Barta bounds for the 5gφ level of BeLi⁶⁺ at R = 4

An electron in ℝ³ has H = −½Δ − 4/r_A − 3/r_B in atomic units, with A and B fixed 4 apart. With ξ = (r_A+r_B)/4 and η = (r_B−r_A)/4, 5gφ is ρ³e^(3iφ)f(ξ)g(η), in cylindrical ρ and φ, where f has no node and g has one node. We enclose its energy E without any integral.

Bounds are rounded outwards (lower ones down, upper ones up). Gaps come from the printed bounds.

For E = −(1/8)p², 2r_Ar_B(H−E) acts on fg as the sum of
X = −(ξ²−1)∂² − 8ξ∂ + p²(ξ²−1) − 28ξ and Y = −(1−η²)∂² + 8η∂ + p²(1−η²) − 4η.
X's lowest eigenvalue α and Y's second β grow with p and cancel at 5gφ, so α + β ≥ 0 at some p proves E ≥ −(1/8)p². Barta's inequality, applied between the nodes, keeps them within the ranges of Xf/f and Yg/g for trial functions with the right numbers of nodes. These ratios have poles unless Xf and Yg vanish at the nodes.

From below, take p = 2.69, t = (ξ−1)/(ξ+1) in [0,1), and f = (ξ+1)^(1.21) e^(−2.69ξ)h(t). Then Xf/f has the term (5.38×5.21 − 28)ξ ≥ 0.0298, and the rest is −11.3498 − 5.0941t − [t(1−t)²h″ + (4 − 10.34t − 4.42t²)h′]/h. Put h = exp(∫v dt) with v = 0.38. That makes the rest
−12.8698 − 1.3093t + 1.9684t² − 0.1444t³,
whose turning and end values are −12.8698 at t = 0, −13.0932 at 0.35 and −12.3551 at 1. Adding the ξ term's 0.0298, α ≥ −13.064.
Put g = (η−0.12)exp(∫v dη) with v = ℓ + (η−0.12)(0.65 − 0.05η), where ℓ ≈ 0.4870 has the least degree that makes Yg vanish at 0.12. Then Yg/g = 7.2361 − 4η − 7.2361η² − (1−η²)(0.8233 + 0.4366η + 0.3894η² − 0.0656η³ + 0.0025η⁴) + 8η(0.4090 + 0.656η − 0.05η²) − (−6.8169 − 1.0740η − 1.3η² + 0.1η³), the last bracket coming from differentiating the factor (η−0.12). That is
13.2297 − 0.0905η − 0.2542η² + 0.0022η³ + 0.3869η⁴ − 0.0656η⁵ + 0.0025η⁶,
whose turning and end values are 13.5188 at η = −1, 13.2356 at −0.42, 13.2382 at −0.20, 13.1247 at 0.69 and 13.2110 at 1. So β ≥ 13.124, α + β ≥ 0.06, and E ≥ −(1/8)(2.69)² ≥ −0.9046. Here and below, coefficients are shown rounded, but each step and value uses the exact ones.

From above, take p = 2.65, and f = (ξ+1)^(1.28) e^(−2.65ξ)h(t). Then Xf/f has the term (5.3×5.28 − 28)ξ ≤ −0.016, and the rest is −11.904 − 5.478t − [t(1−t)²h″ + (4 − 10.04t − 4.56t²)h′]/h. Put h = exp(∫v dt) with v = 0.38. That makes the rest
−13.424 − 1.808t + 2.022t² − 0.144t³,
whose turning and end values are −13.424 at t = 0, −13.842 at 0.47 and −13.354 at 1. Adding the ξ term's −0.016, α ≤ −13.37.
Put g = (η−0.12)exp(∫v dη) with v = ℓ + (η−0.12)(0.62 − 0.04η), where ℓ ≈ 0.487 has the least degree that makes Yg vanish at 0.12. Then Yg/g = 7.023 − 4η − 7.023η² − (1−η²)(0.795 + 0.436η + 0.357η² − 0.050η³ + 0.002η⁴) + 8η(0.413 + 0.625η − 0.04η²) − (−6.877 − 1.054η − 1.24η² + 0.08η³)
= 13.104 − 0.081η − 0.346η² + 0.086η³ + 0.356η⁴ − 0.050η⁵ + 0.002η⁶,
whose turning and end values are 13.160 at η = −1, 13.056 at −0.69, 13.109 at −0.11, 12.985 at 0.71 and 13.070 at 1. So β ≤ 13.17, α + β ≤ −0.2, and E ≤ −(1/8)(2.65)² ≤ −0.877.

At p = 2.69, α's floor −13.064 becomes −16.42 without the coefficient 0.38. At p = 2.69, β's floor 13.124 becomes 11.31 with the node 0.12 at 0.07, 11.78 with the node 0.12 at 0.17, 7.69 without the coefficient 0.65 and 13.07 without the coefficient −0.05. Without (ξ+1)^(1.21), Xf/f would fall like −6.48ξ and give no bound.

Tuning p, the nodes and the polynomials in the two exponents, of the listed degrees in t and η, gives these bounds on E. It starts from a fit to the finite-difference results below. The slack is how far the floors lie under α and β at the true p.
degrees | lower | upper | gap/(−E) | slack under α, β | time
0, 1 | −1.17 | −0.78 | 43% | 3, 5 | 40 ms
0, 2 | −0.983 | −0.836 | 16% | 3, 0.08 | 60 ms
1, 3 | −0.901 | −0.887 | 1.6% | 0.02, 0.01 | 80 ms
1, 4 | −0.900 | −0.888 | 1.3% | 0.02, 0.003 | 90 ms
2, 5 | −0.89931 | −0.89910 | 0.023% | 0.004, 0.0006 | 90 ms
3, 7 | −0.899186 | −0.899170 | 0.0018% | 5×10⁻⁵, 4×10⁻⁶ | 0.1 s
4, 9 | −0.89918438 | −0.89918393 | 5.0×10⁻⁵% | 9×10⁻⁶, <10⁻⁶ | 0.2 s

Finite differences, uncertified, give E ≈ −0.899184 and α = −β ≈ −13.17, with g vanishing at η ≈ 0.123.